The terms of spin 1 of i⁴ with Coulomb repulsion in a trap: a test of Hund's first rule by pair counting

Four electrons occupy the 26 states of one l = 6 shell, without spin–orbit coupling. With n_λ the number of pairs of orbital angular momentum λ,
H = 100 n₀ + 52 n₁ + 40 n₂ + 17 n₃ + 11 n₄ − 4 n₅ − 6 n₆ − 16 n₇ − 14 n₈ − 20 n₉ − 11 n₁₀ − 12 n₁₁ + 32 n₁₂,
scaled and rounded from Coulomb repulsion between nodeless oscillator orbitals, less its monopole part. Bound E, the lowest of the 161 terms of spin 1, and compare it with the term that Hund's rules pick.

Bounds are rounded outwards (lower ones down, upper ones up), and the distance to Hund's term up. Gaps and percentages come from the printed numbers.

Hund's term ⁵X occurs once and contains the determinant with m = 6, 5, 4, 3 up. That has n₇ ≈ 0.557, n₉ = 29/17 and n₁₁ = 71/19, so, from the unrounded numbers, E(⁵X) ≈ −87.88. Likewise m = 6, 5, 4 up and m = 6 down is a ³(L = 21) state with n₉ = 5/7, n₁₀ = 6/23, n₁₁ = 23/7 and n₁₂ = 40/23, so E ≤ −0.9.

Minimizing ⟨H⟩ over mean n_λ ≥ 0, under conditions that every state obeys, bounds E from below. Of the 6 pairs, spin 1 makes Y = n₁ + n₃ + n₅ + n₇ + n₉ + n₁₁ = S(S + 1)/2 + 3·4·2/8 = 4 triplets. So E ≥ −108.0, at n₈ = 2 and n₉ = 4. The squares of the charge and spin multipoles of rank k ≤ 12 can't be negative: G_k = 4 + 2 Σ R_k n_λ ≥ 0 and G′_k = 12 + 2 (Σ_(λ odd) − 3 Σ_(λ even)) R_k n_λ ≥ 0, with the 6j symbol R_k = 13(−1)^λ{6 6 λ; 6 6 k}. With v particles unpaired (the seniority), the quasi-spin Casimir gives n₀ = (4 − v)(24 − v)/52. The levels divide into 6 with v = 2 and 155 with v = 4, so n₀ ≤ 11/13.

Each step imposes the violated condition that raises the bound most.
1. G₂ = 4 + (770 n₀ + 715 n₁ + 609 n₂ + 460 n₃ + 280 n₄ + 85 n₅ − 105 n₆ − 266 n₇ − 370 n₈ − 385 n₉ − 275 n₁₀ + 484 n₁₂)/385 is −1.92 there. Imposing G₂ ≥ 0 gives E ≥ −92.7, at n₈ = 2, n₉ = 160/77 and n₁₁ = 148/77.
Now all 25 hold. The linear program's multipliers give a certificate, in which no term after the first is negative in this sector. Using Σ n_λ = 6,
H = −7132/77 + (6954/77) n₀ + (344/7) n₁ + (1178/35) n₂ + (1497/77) n₃ + (885/77) n₄ + (480/77) n₅ + (192/77) n₆ + (84/55) n₇ + (79/77) n₁₀ + (1554/55) n₁₂ + 8 G₂ − (438/77) (Y − 4) ≥ −7132/77.

The best S = 1 vector in 204 determinants, with n_λ ≈ 0, 0, 0, 0.001, 0.01, 0.27, 0.20, 0.82, 0.50, 1.17, 1.28, 1.74, 0.01, gives E ≤ −80.3. Its excess of 12.4 over −92.7 comes from the certificate's terms (multiplier times value in the unrounded state), led by 8·0.889 for G₂ (57%), (480/77)·0.271 for n₅ (14%), (79/77)·1.28 for n₁₀ (11%), (84/55)·0.816 for n₇ (10%) and (192/77)·0.197 for n₆ (4%). The linear program (5 ms) leaves a gap of 163% of 7.6, that vector's distance to ⁵X. For O cubic in the fermion operators, O†O + OO† ≥ 0 has no three-body part. These T1 and T2 conditions (0.3 s) raise the bound to −89.0 (gap 114%).
So −1.2 ≤ E − E(⁵X) ≤ 7.6, with the lower bound from the run with T1 and T2, whose own certificate isn't printed. That leaves their order unproved.

Lower and upper bounds on the lowest term of each spin, measured from ⁵X:
S | how many | linear program | + T1, T2 | at most
2 | 43 | −16.2 | −12.6 | −3.5
1 | 161 | −4.9 | −1.2 | 7.6
0 | 124 | 0.8 | 5.2 | 13.1
The ground state has S = 2, and a change of spin costs at least 2.3.